Order of two Bloch levels at H in a body-centred cubic lattice with space group Ia3̄d

A particle in the infinite continuum has H = −∇² + V, with

V = −3 C₁ + 0.8 C₂
C₁ = sin 2x cos y sin z + cyclic
C₂ = cos(2x + 2y) + cos(2x − 2y) + cyclic

Lengths are in units of a/2π and energies of (2πħ/a)²/2m, for a cube of side a. Reciprocal vectors G = (h, j, l) have integer entries with h + j + l even, and |G|² = h² + j² + l².

At Bloch vector k = (1, 0, 0), sector A is even under (x, y, z) → (−x, y, z + π) and (y, z + π, −x). Sector B is even under (−z + 3π/2, −y + π/2, x + π/2), and odd under (−x, y, z + π). Bound their lowest levels, E_A and E_B, and Δ = E_B − E_A. “+ cyclic” adds the two images, under x → y → z → x, of all the terms before it in its sum.

Bounds are rounded outwards (lower ones down, upper ones up). Percentages, and bounds on Δ for this V, come from the printed numbers.

Term by term V ≥ −(3×3 + 0.8×6) = −13.8, and subdividing the cell proves V ≥ v = −4.61.

Sector A has symmetrized waves of kinetic energy 3, 5, 9, …, of which eleven are needed.

function | kinetic energy t | mean square
f₁ = sin x sin y sin z | 3 | 1/8
f₂ = sin(2x + z) + sin(2x − z) + cyclic | 5 | 3
f₃ = sin 2x cos 2y cos z + cyclic | 9 | 3/8
f₄ = sin 3x sin y sin z + cyclic | 11 | 3/8
f₅ = sin(3x + 2y) − sin(3x − 2y) + cyclic | 13 | 3
f₆ = sin(4x + z) + sin(4x − z) + cyclic | 17 | 3
f₇ = cos 3x sin 2y cos 2z + cyclic | 17 | 3/8
f₈ = sin 3x sin 3y sin z + cyclic | 19 | 3/8
f₉ = sin 4x cos 2y cos z + cyclic | 21 | 3/8
f₁₀ = cos 4x cos y sin 2z + cyclic | 21 | 3/8
f₁₁ = sin(4x + 3z) + sin(4x − 3z) + cyclic | 25 | 3

C₁f₁ = (1/16) f₂ − (1/8) f₃ − (1/16) f₅ + (1/8) f₇
C₂f₁ = (3/2) f₁ − f₄ + (1/2) f₈
Vf₁ = 1.2 f₁ − 0.1875 f₂ + 0.375 f₃ − 0.8 f₄ + 0.1875 f₅ − 0.375 f₇ + 0.4 f₈
C₁f₂ = (3/2) f₁ + (1/2) f₂ + (1/2) f₃ + f₄ − (1/4) f₅ − (1/2) f₇ + (1/2) f₈ − (1/2) f₁₀
C₂f₂ = 2 f₃ + (1/2) f₆ + 2 f₇ + 2 f₉ + (1/2) f₁₁
Vf₂ = −4.5 f₁ − 1.5 f₂ + 0.1 f₃ − 3 f₄ + 0.75 f₅ + 0.4 f₆ + 3.1 f₇ − 1.5 f₈ + 1.6 f₉ + 1.5 f₁₀ + 0.4 f₁₁

So f₁ has energy θ = 3 + 1.2 = 4.2, and squared couplings (after normalization) w₂ = 0.1875²×24 = 0.84375, w₃ = 0.375²×3 = 0.421875, w₄ = 0.8²×3 = 1.92, w₅ = 0.1875²×24 = 0.84375, w₇ = 0.375²×3 = 0.421875 and w₈ = 0.4²×3 = 0.48. Orthogonal to f₁ and f₂, H ≥ t + v ≥ 9 − 4.61 = 4.39. So E = 1.89 is a lower bound if the Schur complement of H − E on f₁ and f₂ is nonnegative. Each other function lowers that by at most the product of its couplings over t + v − E, which leaves 1/8 × [[a, b], [b, c]], with
a = 2.31 − 0.421875/2.5 − 1.92/4.5 − 0.84375/6.5 − 0.421875/10.5 − 0.48/12.5 ≥ 1.506
c = 38.64 − 0.03/2.5 − 27/4.5 − 13.5/6.5 − 32.67/10.5 − 6.75/12.5 − 14.43/14.5 − 3.84/18.5 ≥ 25.696
|b| = |−4.5 − 0.1125/2.5 − 7.2/4.5 − 3.375/6.5 + 3.4875/10.5 + 1.8/12.5| ≤ 6.189
As a > 0 and ac ≥ b², E_A ≥ 1.89. From above, f₁ + u f₂ has energy (4.2 − 9 u + 84 u²)/(1 + 24 u²), and u = 0.3 gives E_A ≤ 2.87.

Sector B starts at t = 1, 3, 5, …, of which 20 are needed.

function | t | mean square
g₁ = sin x − cos z | 1 | 1
g₂ = cos x cos y sin z − cos x sin y sin z | 3 | 1/4
g₃ = cos 2x cos z + sin x cos 2z | 5 | 1/2
g₄ = sin x sin 2y − sin 2y cos z | 5 | 1/2
g₅ = sin x cos 2y + cos 2y cos z | 5 | 1/2
g₆ = sin 3x + cos 3z | 9 | 1
g₇ = cos 2x cos 2y cos z − sin x cos 2y cos 2z | 9 | 1/4
g₈ = cos 2x sin 2y cos z + sin x sin 2y cos 2z | 9 | 1/4
g₉ = sin 2x cos y sin 2z − sin 2x sin y sin 2z | 9 | 1/4
g₁₀ = cos 3x sin y sin z + cos x cos y sin 3z | 11 | 1/4
g₁₁ = cos 3x cos y sin z + cos x sin y sin 3z | 11 | 1/4
g₁₂ = sin 3x sin 2y + sin 2y cos 3z | 13 | 1/2
g₁₃ = sin 3x cos 2y − cos 2y cos 3z | 13 | 1/2
g₁₄ = sin 3x cos 2z − cos 2x cos 3z | 13 | 1/2
g₁₅ = sin 3x sin 2y cos 2z − cos 2x sin 2y cos 3z | 17 | 1/4
g₁₆ = sin 3x cos 2y cos 2z + cos 2x cos 2y cos 3z | 17 | 1/4
g₁₇ = sin 2x cos 3y sin 2z + sin 2x sin 3y sin 2z | 17 | 1/4
g₁₈ = cos 3x sin 3y sin z − cos x cos 3y sin 3z | 19 | 1/4
g₁₉ = cos 3x cos 3y sin z − cos x sin 3y sin 3z | 19 | 1/4
g₂₀ = cos 3x cos y sin 3z − cos 3x sin y sin 3z | 19 | 1/4

C₁g₁ = (1/2) g₂ − (1/2) g₄ − (1/2) g₈ − (1/2) g₉ − (1/2) g₁₁
C₂g₁ = −g₃ − g₅ − 2 g₇ + g₁₃ + g₁₄
Vg₁ = −1.5 g₂ − 0.8 g₃ + 1.5 g₄ − 0.8 g₅ − 1.6 g₇ + 1.5 g₈ + 1.5 g₉ + 1.5 g₁₁ + 0.8 g₁₃ + 0.8 g₁₄
C₁g₂ = (1/8) g₁ − (1/8) g₃ − (1/8) g₄ + (1/8) g₅ + (1/8) g₆ + (1/8) g₇ + (1/8) g₈ − (1/8) g₉ − (1/8) g₁₂ + (1/8) g₁₃ − (1/8) g₁₄ + (1/8) g₁₅ − (1/8) g₁₆ + (1/8) g₁₇
C₂g₂ = −(1/2) g₂ + g₁₀ − (1/2) g₁₈ + (1/2) g₁₉ + (1/2) g₂₀
Vg₂ = −0.375 g₁ − 0.4 g₂ + 0.375 g₃ + 0.375 g₄ − 0.375 g₅ − 0.375 g₆ − 0.375 g₇ − 0.375 g₈ + 0.375 g₉ + 0.8 g₁₀ + 0.375 g₁₂ − 0.375 g₁₃ + 0.375 g₁₄ − 0.375 g₁₅ + 0.375 g₁₆ − 0.375 g₁₇ − 0.4 g₁₈ + 0.4 g₁₉ + 0.4 g₂₀

Here θ = 1, and w₂ = 1.5²/4 = 0.5625, w₃ = 0.8²/2 = 0.32, w₄ = 1.5²/2 = 1.125, w₅ = 0.8²/2 = 0.32, w₇ = 1.6²/4 = 0.64, w₈ = 1.5²/4 = 0.5625, w₉ = 1.5²/4 = 0.5625, w₁₁ = 1.5²/4 = 0.5625, w₁₃ = 0.8²/2 = 0.32 and w₁₄ = 0.8²/2 = 0.32. Keeping g₁ and g₂, with E = −1.13 below 5 − 4.61:
a = 2.13 − 1.765/1.52 − 1.765/5.52 − 0.5625/7.52 − 0.64/9.52 ≥ 0.507
c = 0.9325 − 0.2109375/1.52 − (63/256)/5.52 − 0.16/7.52 − 0.2109375/9.52 − (27/256)/13.52 − 0.12/15.52 ≥ 0.69
|b| = |−0.375 − 0.28125/1.52 − 0.15/5.52| ≤ 0.588
As a > 0 and ac ≥ b², E_B ≥ −1.13. From above, g₁ + u g₂ has energy (1 − 0.75 u + 0.65 u²)/(1 + 0.25 u²), and u = 0.79 gives E_B ≤ 0.71.

So far −4 ≤ Δ ≤ −1.18, which already puts B lower. Now let P project on a sector's n functions of least kinetic energy, listed above or not. Ritz's upper bound ignores the rest. Schur's lower bound keeps the couplings to them, but lowers V to −4.61 among them. Aronszajn's lowers W = V + 4.61 ≥ 0 to WP(PWP)⁻¹PW, and also bounds the second level, which Temple's inequality needs.

sector | n | Ritz (upper) | Schur | Aronszajn | Temple | (upper − best lower)/splitting | time
A | 1 | 4.20 | 0.14 | 0.31 | no bound | 161% | 3 ms
A | 3 | 2.85 | 1.92 | 2.11 | −0.34 | 31% | 4 ms
A | 7 | 2.384 | 2.329 | 2.333 | 1.989 | 2.1% | 4 ms
A | 16 | 2.3444 | 2.3416 | 2.3417 | 2.3091 | 0.11% | 5 ms
A | 36 | 2.342006 | 2.341987 | 2.341987 | 2.341563 | 0.00078% | 6 ms
B | 1 | 1.00 | −1.93 | −1.72 | no bound | 112% | 4 ms
B | 5 | 0.27 | −0.32 | −0.22 | −1.89 | 20% | 4 ms
B | 12 | 0.01 | −0.12 | −0.11 | −0.59 | 5.0% | 4 ms
B | 30 | −0.0739 | −0.0794 | −0.0791 | −0.1329 | 0.21% | 6 ms
B | 74 | −0.078468 | −0.078561 | −0.078558 | −0.080204 | 0.0037% | 16 ms
B | 165 | −0.07855119 | −0.07855141 | −0.07855142 | −0.07855804 | 9.1×10⁻⁶% | 45 ms

Hence −2.42055741 ≤ Δ ≤ −2.42053819, and B is lower. Among all the levels at this k (uncertified), E_A is shared by bands 13 and 14 and E_B is shared by bands 1 to 6.

First-order perturbation theory gives Δ = −3.2. Second order gives 4.2 − 0.84375/2 − 0.421875/6 − 1.92/8 − 0.84375/10 − 0.421875/14 − 0.48/16 ≈ 3.323 for A, which is provably too high, by about 41% of |Δ|. For B it gives 1 − 0.5625/2 − 1.765/4 − 1.765/8 − 0.5625/10 − 0.64/12 ≈ −0.053, which is provably too high, by about 1.1% of |Δ|.

By Hellmann–Feynman, ⟨C⟩ is a level's slope in that term's amplitude. Every term has mean 0 in g₁. The means in the converged states are uncertified, and the last column is proved.

term | mean in f₁ | in state A | in state B | Δ without the term
C₁ | 0 | 0.80 | 0.52 | [−3.18, −3.17]
C₂ | 3/2 | 0.06 | −0.54 | [−1.87, −1.86]